Slowest relaxation of a stirred mixture of 3 species

N particles react by
2A ⇌ A + B, k = 3 forward, 3 back
A + B ⇌ 2C, k = 3 forward, 3 back
A + C ⇌ B + C, k = 1 forward, 1 back
2B ⇌ B + C, k = 3 forward, 3 back
at rates k·nn′/N, or k·n(n − 1)/N for like reactants. Bound the master equation's least nonzero decay rate Δ, over all compositions, as N → ∞.

All bounds are rounded outwards (lower ones down, upper ones up). The percentage width comes from the printed bounds.

Write dp/dt = −Hp/N. Detailed balance holds at A:B:C = 1:1:1, so H is similar to a sum of positive terms hᵢⱼ, one for each pair of particles. Two particles: H = [[6,−3,0], [−6,6,−6], [0,−3,6]] on AA,AB,CC; H = [[1,0,−1], [0,6,−3], [−1,−6,4]] on AC,BB,BC. So a pair term has norm 12.

Upper bounds. The fractions obey a′ = −3a² − ac + bc + 3c², b′ = 3a² − 6ab + ac − 3b² + 2bc + 3c², c′ = 6ab + 3b² − 3bc − 6c². Near an equilibrium, linear observables are eigenfunctions up to an error of order 1/√N, so each nonzero eigenvalue x of the linearized dynamics is at least Δ. Its matrix is minus the Jacobian. For example, by composition A:B:C,
1:1:1 has [[7,−1,−6], [−1,10,−9], [−6,−9,15]]/3, x(x − 3)(3x − 23) = 0, so Δ ≤ 3.

Lower bounds. H² sums products of pair terms that coincide (≥ 0), share one particle (T) or are disjoint (R ≥ 0). If T + tR ≥ κH for n particles and some fixed t, averaging over the n-subsets of N particles gives T + tR(n − 3)/(N − 3) ≥ κH(N − 2)/(n − 2). For large N the left side is at most H², so Δ ≥ κ/(n − 2). For n = 3, κ is the least generalized eigenvalue away from the zero mode. On the class of connected states on which H acts:
AAA,AAB,AAC,ABB,ABC,ACC,BBB,BBC,BCC,CCC: H = [[18,−6,0,0,0,0,0,0,0,0], [−18,18,0,−6,0,−6,0,0,0,0], [0,0,8,0,−4,0,0,0,0,0], [0,−6,0,18,−3,0,0,0,−6,0], [0,0,−8,−6,11,0,0,−2,0,−18], [0,−6,0,0,0,8,0,0,−2,0], [0,0,0,0,0,0,18,−6,0,0], [0,0,0,0,−1,0,−18,14,−6,0], [0,0,0,−6,0,−2,0,−6,14,0], [0,0,0,0,−3,0,0,0,0,18]], T = [[270,−144,0,36,0,18,0,0,0,0], [−432,306,0,−144,18,−84,0,0,30,0], [0,0,38,18,−35,0,0,8,0,18], [108,−144,18,216,−57,48,0,42,−120,54], [0,36,−70,−114,118,0,18,−40,48,−306], [54,−84,0,48,0,46,0,6,−34,0], [0,0,0,0,3,0,270,−132,36,0], [0,0,8,42,−20,6,−396,218,−108,18], [0,30,0,−120,24,−34,108,−108,148,0], [0,0,6,18,−51,0,0,6,0,216]], κ = −5.258
That proves nothing.

Lower bounds on Δ as n grows. Knabe's version uses only the n-particle gap ε and the pair term's norm, and the other columns are κ/(n − 2):
n | largest matrix | gap ε of H ≥ | Knabe (ε − 12)/(n − 2) | t = 0 | t = 1 | t = 100 | seconds
3 | 10 | 2.5 | none | fails (≈ −5.3) | fails (≈ −5.3) | fails (≈ −5.3) | 0.01
4 | 15 | 5.986 | none | fails (≈ −2.6) | fails (≈ −0.99) | 2.88 | 0.01
5 | 21 | 9.59 | none | fails (≈ −1.1) | 0.872 | 2.968 | 0.02
7 | 36 | 15.53 | 0.706 | 0.138 | 2.12 | 2.985 | 0.02
10 | 66 | 24.54 | 1.5675 | 0.937 | 2.41 | 2.9917 | 0.03
15 | 136 | 39.59 | 2.12 | 1.49 | 2.62 | 2.9952 | 0.08
25 | 351 | 69.64 | 2.50 | 1.90 | 2.78 | 2.9973 | 0.7

So 2.9973 ≤ Δ ≤ 3, a width of 0.090% of the upper bound. A worst state (uncertified) at n = 25, t = 100 has mean composition 34:34:32%, against 33:33:33% (100% in all before rounding) for the best equilibrium above.